A particle on a graph of six sites and nine bonds with two leads

A particle hops with amplitude −1 along the bonds 1–2, 1–3, 2–4, 3–4, 3–5, 3–6, 4–5, 4–6, 5–6, and along semi-infinite chains: one at site 1 and one at site 6. The graph's sites have energies ε, and the chains' sites 0. Is the bottom of the spectrum, E₀, a bound state below the band edge −2?
  (a) ε = (2, 0, 2, 1, 0, 1)
  (b) ε = (1, 1, 1, 0, 1, 1)
  (c) ε = (0, −1, 0, 0, 0, 1)

Bounds are rounded outwards (lower ones down, upper ones up). Percentages come from the rounded numbers as printed.

(a) No hopping is positive, so for any positive ψ, H minus the ratios Hψ/ψ is a sum of squares. The least ratio is therefore a lower bound, even if ψ is not normalizable. Let ψ change by a factor x with each step out along a chain, where the ratio is then −x − 1/x. With x = 5/9 and ψ = (8, 13, 18, 23, 26, 23), Hψ on the graph is
  16 − 13 − 18 − 40/9 = −175/9, −8 − 23 = −31, 36 − 8 − 23 − 26 − 23 = −44, 23 − 13 − 18 − 26 − 23 = −57, −18 − 23 − 23 = −64, 23 − 18 − 23 − 26 − 115/9 = −511/9
The least ratio is −57/23 there and −106/45 outside, so E₀ ≥ −57/23 ≥ −2.4783.

For an upper bound, take x = 1/2 and ψ = (2, 3, 5, 6, 7, 6). A chain at site i has the amplitudes ψᵢx, ψᵢx², …, which add ψᵢ²x²/(1 − x²) to the squared norm and −2ψᵢ²x/(1 − x²) to the energy. Over the chains Σψᵢ² = 40, so ⟨H⟩ = [−2(6 + 10 + 18 + 30 + 35 + 30 + 42 + 36 + 42) + 8 + 50 + 36 + 36 − 40·(4/3)]/[159 + 40·(1/3)] = −1264/517 ≤ −2.4448. As that is below −2, the particle binds.

Hence −2.4783 ≤ E₀ ≤ −2.4448, a gap of 7.5% of the trial state's binding energy (2.4448 − 2 = 0.4448). Numerically (uncertified) E₀ ≈ −2.4486, so the lower bound has 89% of the slack.

(b) With x = 1/2 and ψ = (9, 9, 19, 24, 17, 19), Hψ is
  9 − 9 − 19 − 9/2 = −47/2, 9 − 9 − 24 = −24, 19 − 9 − 24 − 17 − 19 = −50, −9 − 19 − 17 − 19 = −64, 17 − 19 − 24 − 19 = −45, 19 − 19 − 24 − 17 − 19/2 = −101/2
The least ratio is −8/3 there and −5/2 outside, so E₀ ≥ −8/3 ≥ −2.6667.

For an upper bound, take x = 1/2 and ψ = (3, 3, 7, 9, 6, 7). Over the chains Σψᵢ² = 58, so ⟨H⟩ = [−2(9 + 21 + 27 + 63 + 42 + 49 + 54 + 63 + 42) + 9 + 9 + 49 + 36 + 49 − 58·(4/3)]/[233 + 58·(1/3)] = −1996/757 ≤ −2.6367. As that is below −2, the particle binds.

Hence −2.6667 ≤ E₀ ≤ −2.6367, a gap of 4.7% of the trial state's binding energy (2.6367 − 2 = 0.6367). Numerically E₀ ≈ −2.6414, so the lower bound has 84% of the slack.

(c) With x = 4/11 and ψ = (17, 21, 28, 29, 24, 21), Hψ is
  −21 − 28 − 68/11 = −607/11, −21 − 17 − 29 = −67, −17 − 29 − 24 − 21 = −91, −21 − 28 − 24 − 21 = −94, −28 − 29 − 21 = −78, 21 − 28 − 29 − 24 − 84/11 = −744/11
The least ratio is −13/4 there and −137/44 outside, so E₀ ≥ −13/4 = −3.25.

For an upper bound, take x = 1/3 and ψ = (4, 5, 7, 7, 6, 5). Over the chains Σψᵢ² = 41, so ⟨H⟩ = [−2(20 + 28 + 35 + 49 + 42 + 35 + 42 + 35 + 30) − 25 + 25 − 41·(3/4)]/[200 + 41·(1/8)] = −5302/1641 ≤ −3.2309. As that is below −2, the particle binds.

Hence −3.25 ≤ E₀ ≤ −3.2309, a gap of 1.6% of the trial state's binding energy (3.2309 − 2 = 1.2309). Numerically E₀ ≈ −3.2324, so the lower bound has 92% of the slack.